Ground state of a quantum tree with two Dirichlet ends

The wires are AB, BC, BD, DF, FH, FO of length 1; DE, DG, BO of length 3. On each, the Hamiltonian is −d²/dx². At an end marked O, ψ = 0. At the vertices A to H, ψ is continuous and its outgoing slopes add up to zero. Bound the lowest level λ₁.

Bounds are rounded outwards (lower ones down, upper ones up), and the tabulated energies are rounded up. Gaps come from the printed bounds.

The total length is 15, and cutting AB, BC, DE, DG or FH would isolate a part from O, so rearrangement onto an interval with one free end gives λ₁ ≥ π²/900 ≥ 0.0109.

The torsion function w solves −w″ = 1. Its vertex values, named after the vertices, obey Σ(own − neighbour's)/ℓ = Σℓ/2, summed over a vertex's wires, of lengths ℓ:

2A − 2B = 1
−3A + 10B − 3C − 3D = 9
−2B + 2C = 1
−3B + 8D − E − 3F − G = 12
−2D + 2E = 9
−2D + 6F − 2H = 3
−2D + 2G = 9
−2F + 2H = 1

So (A, B, C, D, E, F, G, H) = (87, 84, 87, 88, 115, 50, 115, 53)/6.

wire | ℓ | w, with x from the first end | maximum | ∫w | ∫w²
AB | 1 | 29/2 − x²/2 | 29/2 at A | 43/3 | 205.5
BC | 1 | 14 + x − x²/2 | 29/2 at C | 43/3 | 205.5
BD | 1 | 14 + 7x/6 − x²/2 | 44/3 at D | 173/12 | 207.9
DE | 3 | 44/3 + 3x − x²/2 | 115/6 at E | 53 | 941.7
DF | 1 | 44/3 − 35x/6 − x²/2 | 44/3 at D | 139/12 | 137.5
DG | 3 | 44/3 + 3x − x²/2 | 115/6 at G | 53 | 941.7
FH | 1 | 25/3 + x − x²/2 | 53/6 at H | 26/3 | 75.1
BO | 3 | 14 − 19x/6 − x²/2 | 14 at B | 93/4 | 229.5
FO | 1 | 25/3 − 47x/6 − x²/2 | 25/3 at F | 17/4 | 23.9

For a positive function, the least value of −w″/w is a lower bound (Barta), so λ₁ ≥ 1/max w ≥ 0.05217. As a trial state, w gives λ₁ ≤ ∫w/∫w² ≈ 196.83/2968.3, at most 0.06632.

A bound on λ₂ comes from the trace of the Green function. Between vertices it is the inverse R of the conductance matrix, and 6R has the lower triangle

A: 15
B: 9 9
C: 9 9 15
D: 6 6 6 8
E: 6 6 6 8 26
F: 3 3 3 4 4 5
G: 6 6 6 8 8 4 26
H: 3 3 3 4 4 5 4 11

Setting ψ = 0 at all vertices lowers no level, and reduces Σ1/λₙ by T = Σℓ(Rᵤᵤ + Rᵤᵥ + Rᵥᵥ)/3 = (33 + 33 + 23 + 126 + 17 + 126 + 21 + 27 + 5)/18 = 137/6. It leaves the lowest levels π²/9 and π²/9. So 1/λ₁ ≤ T + 9/π², or λ₁ ≥ 0.04211, and 1/λ₂ ≤ T + 18/π² − 1/0.06632, or λ₂ ≥ 0.104.

The energy of w is 196.83/2968.3 ≈ 0.06631, and its variance is 15/2968.3 − 0.06631² ≈ 0.000656. Temple's bound is 0.06631 − 0.000656/(0.104 − 0.06631), so λ₁ ≥ 0.04890, no better than Barta's 0.05217. Each further step solves −v″ = w and replaces w by v. The table gives its energy and variance, and Temple's bound both with λ₂ ≥ 0.104 and with λ₂ ≥ 0.274, which an exact count of levels proves.

step | upper | variance | lower, with 0.104 | with 0.274 | smaller gap/upper | time so far
1 | 0.066312 | 0.000656 | 0.04890 | 0.06315 | 4.8% | <1 ms
2 | 0.0654883 | 6.944×10⁻⁶ | 0.065307 | 0.065454 | 0.052% | 2 ms
3 | 0.06546518 | 2.48×10⁻⁷ | 0.0654587 | 0.0654639 | 0.0020% | 4 ms
4 | 0.065464250 | 1.0255×10⁻⁸ | 0.065463983 | 0.065464200 | 7.6×10⁻⁵% | 6 ms